Ising network of five spins with a uniform cavity mode

With Pauli matrices X, Y, Z, and no cut-off on the quanta, whose energy is the unit,
H = h + a†a + gV(a + a†), g = 0.5,
h = 0.25(Z₁ + Z₂ + Z₃ + Z₄ + Z₅) − 0.25(Z₁Z₂ + Z₂Z₃ + Z₂Z₄ + Z₂Z₅ + Z₄Z₅),
V = X₁ + X₂ + X₃ + X₄ + X₅.
Enclose the lowest energy E.

Bounds, which may include a small safety margin, are rounded outwards (lower ones down, upper ones up). Gaps come from the printed numbers.

h has the lowest level −2.500. With |A|² = A†A, dropping |a + gV|² leaves h − 0.25V² ≥ −6.434, where
V² = 5 + 2(X₁X₂ + X₁X₃ + X₁X₄ + X₁X₅ + X₂X₃ + X₂X₄ + X₂X₅ + X₃X₄ + X₃X₅ + X₄X₅).
The bound ignores the commutators
C = [h, V] = 0.5i(Y₁ + Y₂ + Y₃ + Y₄ + Y₅) − 0.5i(Y₁Z₂ + Z₁Y₂ + Y₂Z₃ + Z₂Y₃ + Y₂Z₄ + Z₂Y₄ + Y₂Z₅ + Z₂Y₅ + Y₄Z₅ + Z₄Y₅),
D = [V, C] = −Z₁ − Z₂ − Z₃ − Z₄ − Z₅ − 2(Y₁Y₂ − Z₁Z₂ + Y₂Y₃ − Z₂Z₃ + Y₂Y₄ − Z₂Z₄ + Y₂Y₅ − Z₂Z₅ + Y₄Y₅ − Z₄Z₅),
C†C = 3.75 − 0.5(Z₁ + Z₃) − 2Z₂ − Z₄ − Z₅ + 0.5(X₁X₂ + Y₁Y₂ + Z₁Z₃ + Z₁Z₄ + Z₁Z₅ + X₂X₃ + Y₂Y₃ + X₂X₄ + Z₂Z₄ + X₂X₅ + Z₂Z₅ + Z₃Z₄ + Z₃Z₅ + X₄X₅ + Z₄Z₅) + Y₁Y₃ + Y₁Y₄ + Y₁Y₅ + Y₂Y₄ + Y₂Y₅ + Y₃Y₄ + Y₃Y₅ + Y₄Y₅ − 0.5(Y₁Y₂Z₃ + Z₁Y₂Y₃ + Y₁Y₂Z₄ + Z₁Y₂Y₄ + Y₁Y₂Z₅ + Z₁Y₂Y₅ + Y₁Y₄Z₅ + Y₁Z₄Y₅ + Y₂Y₃Z₄ + Y₂Z₃Y₄ + Y₂Y₃Z₅ + Y₂Z₃Y₅ + Y₃Y₄Z₅ + Y₃Z₄Y₅) − Y₁Z₂Y₃ − Y₁Z₂Y₄ − Y₁Z₂Y₅ − Z₂Y₃Y₄ − Z₂Y₃Y₅ − Y₂Y₄Z₅ − Y₂Z₄Y₅ − Z₂Y₄Y₅ + 0.5(Y₁Z₂Y₄Z₅ + Y₁Z₂Z₄Y₅ + Z₁Y₂Y₄Z₅ + Z₁Y₂Z₄Y₅ + Y₂Z₃Y₄Z₅ + Y₂Z₃Z₄Y₅ + Z₂Y₃Y₄Z₅ + Z₂Y₃Z₄Y₅).

Eigenstates have ⟨[H, Va]⟩ = ⟨(C − V)a − gV²⟩ = 0. Adding cg times this and its adjoint turns the square into |a + g(1 − c)V − gcC|², and leaves h − g²[(1 + c²)V² − c(1 − c)D + c²C†C]. Its lowest level, a lower bound on E for any c, is at least −6.420 at c = 0.02, −6.416 at 0.03, −6.413 at 0.05, −6.440 at 0.1 and −6.517 at 0.15 (near the best of eleven values tried, 20 ms in all). For c = 0.05 the operator is
h − 0.250625V² + 0.011875D − 0.000625C†C.

The adiabatic bound works with the coordinate q = (a + a†)/2 instead. The zero-point energy of an oscillator of frequency κ gives a†a ≥ (1 − κ²)q² − (1 − κ)/2, and what is left can be minimized at each q. The lowest level of h + qV is concave in q, so it lies above its chords, and its slope is at most 5 in size. At q = 0, ±0.4, …, ±3.2 it is at least −2.501, −3.063, −4.478, −6.275, −8.189, −10.143, −12.116, −14.097, −16.083. With κ = 0.05 the worst piece is −0.23 − 4.9525q + 0.9975q² − 0.475, at q ≈ 2.482, so E ≥ −6.853. A finer and wider grid gives −6.851 at κ = 0.05, and a coherent state at q = 2.5 gives E ≤ −6.359.

Ritz gives −3.077 with 1 quantum, −3.759 with 2, −4.955 with 4, −6.049 with 8 and −6.3647 with 16. From below, E ≥ x if every 32×32 pivot Fₙ = h + n − x − (n + 1)g²VFₙ₊₁⁻¹V is positive, where a completed square shows Fₙ ≥ n/2 for large n. With that and Ritz at 43 quanta, E is in [−6.3662573, −6.3662572] (0.1 s). Relative to the shift from h's level (≈ 3.87) the gaps are 1.8% (square), 1.2% (commutator) and 13% (adiabatic).

uncertified means | h | V² | D | C†C
lowest level at c = 0 | −0.45 | 23.94 | 3.62 | 5.32
at c = 0.05 | −0.38 | 24.20 | 3.01 | 5.49
Ritz state, with ⟨a†a⟩ ≈ 6.1 | −0.26 | 24.55 | 1.91 | 6.78

As g varies, with the lower bounds on the left:
g | square | commutator (c) | adiabatic (κ) | E | coherent state
0.125 | −2.583 | −2.556 (0.25) | −2.563 (0.88) | [−2.535, −2.534] | −2.499
0.25 | −2.905 | −2.797 (0.25) | −2.826 (0.4) | [−2.691, −2.690] | −2.499
0.375 | −3.983 | −3.908 (0.1) | −4.228 (0.1) | [−3.777, −3.776] | −3.744
0.5 | −6.434 | −6.413 (0.05) | −6.851 (0.05) | [−6.367, −6.366] | −6.359
0.75 | −14.129 | −14.123 (0.02) | −14.608 (0) | [−14.108, −14.107] | −14.107
1 | −25.035 | −25.033 (0.01) | −25.525 (0) | [−25.025, −25.024] | −25.024